Saturation field of competing exchange on a modulated square lattice, J = (1, 0.8, −1, 0.4)

Spins 1/2 sit on an infinite square lattice with a periodic pattern of couplings. Its 2D cell has four sites (A1 to A4), and A3(1,0) is A3 shifted by (1,0) cells. Each cell's eight bonds form four symmetry classes:
class 1, J₁ = 1: A1–A3(1,0), A2–A4 (making dimers)
class 2, J₂ = 0.8: A1–A2(0,−1), A3–A4(0,−1) (making dimers)
class 3, J₃ = −1: A1–A3, A2–A4(1,0) (making dimers)
class 4, J₄ = 0.4: A1–A2, A3–A4 (making dimers)
H = Σ J Sᵢ·Sⱼ − h Σ Sᶻᵢ counts each bond once, with ħ = 1. Bound h*, the least h at which the fully polarized state is a ground state.

Bounds are rounded outwards (lower ones down, upper ones up). Gaps come from the printed bounds.

Let p₁, p₂, p₃, p₄ average the singlet projector Π = 1/4 − S·S by class, and n average ν = 1/2 − Sᶻ. A cell's energy exceeds the polarized state's by −2p₁ − 1.6 p₂ + 2p₃ − 0.8 p₄ + 4hn. Since 0 ≤ Πᵢⱼ ≤ νᵢ + νⱼ, and the antiferromagnetic couplings sum to 2.2 at A1, h* ≤ 2.2.

Give a magnon, or one flipped spin, the amplitudes u = 5, 0, 6, −3 on A1, A2, A3, A4, changing sign with each step along the first axis. A bond's Π is then (Δu)²/2, and by class Σ(Δu)² is 3² + 11² = 130, 5² + 9² = 106, 1² + 3² = 10 and 5² + 9² = 106. So h* ≥ (130 + 0.8 × 106 − 10 + 0.4 × 106)/(2 × 70) = 309/175 > 1.765.

This optimized state lies below the polarized one for h under its entry, by interval arithmetic.
state | h* ≥
one magnon, with Bloch phases (180°, 0°) per cell | 1.766
A search for compact bound states of two, three or four magnons found none that beats one magnon.

Spread the coefficients of −2p₁ − 1.6 p₂ + 2p₃ − 0.8 p₄ + 4hn over a cluster to make an operator W, perhaps with added terms whose weights cancel over equivalent places. If W ≥ 0, then summing its symmetry copies shows that no state lies below the polarized one, so h* ≤ h. Here is one of 12 clusters tried with tuned weights, the best trade-off of bound and simplicity in its size range:
I, a square with two of its eight neighbours: A1, A2, A4, A3, A1(0,1), A3(0,1)
The table has the best h at which a search by Newton's method certified each, to 0.001, with the number of free weights in brackets.
cluster | sites | equal weights | tuned weights | added pair terms | added three-site terms | gap relative to 1.766 | seconds
I | 6 | 3.991 | 1.767 (3) | 1.767 (5) | none free | 0.057% | 0.6

At h = 1.77, number the sites of I from 1 to 6 and share out these weights evenly:
Π, class 1, total −2: −2 over 2–3
Π, class 2, total −1.6: −1.6 over 2–5, 3–6
Π, class 3, total 2: 0.67 over 1–4; 1.33 over 5–6
Π, class 4, total −0.8: −0.8 over 1–2, 3–4
ν, total 7.08: 0.51 over 1, 4; 5.54 over 2, 3; 1.03 over 5, 6
With 1 to 6 flipped spins, W's lowest levels are 0.0019, 0.0037, 0.072, 0.16, 1.7, 7.1. Interval Cholesky factorization proves W ≥ 0.0019 outside the polarized state, where it vanishes, so h* ≤ 1.77. The table's 1.767 comes from a separate certificate at that h, with the weights tuned to seven decimals.

The best upper bound is the table's entry for I with tuned weights, whose certificate isn't printed. So 1.766 ≤ h* ≤ 1.767. The two sides are only 0.001 apart.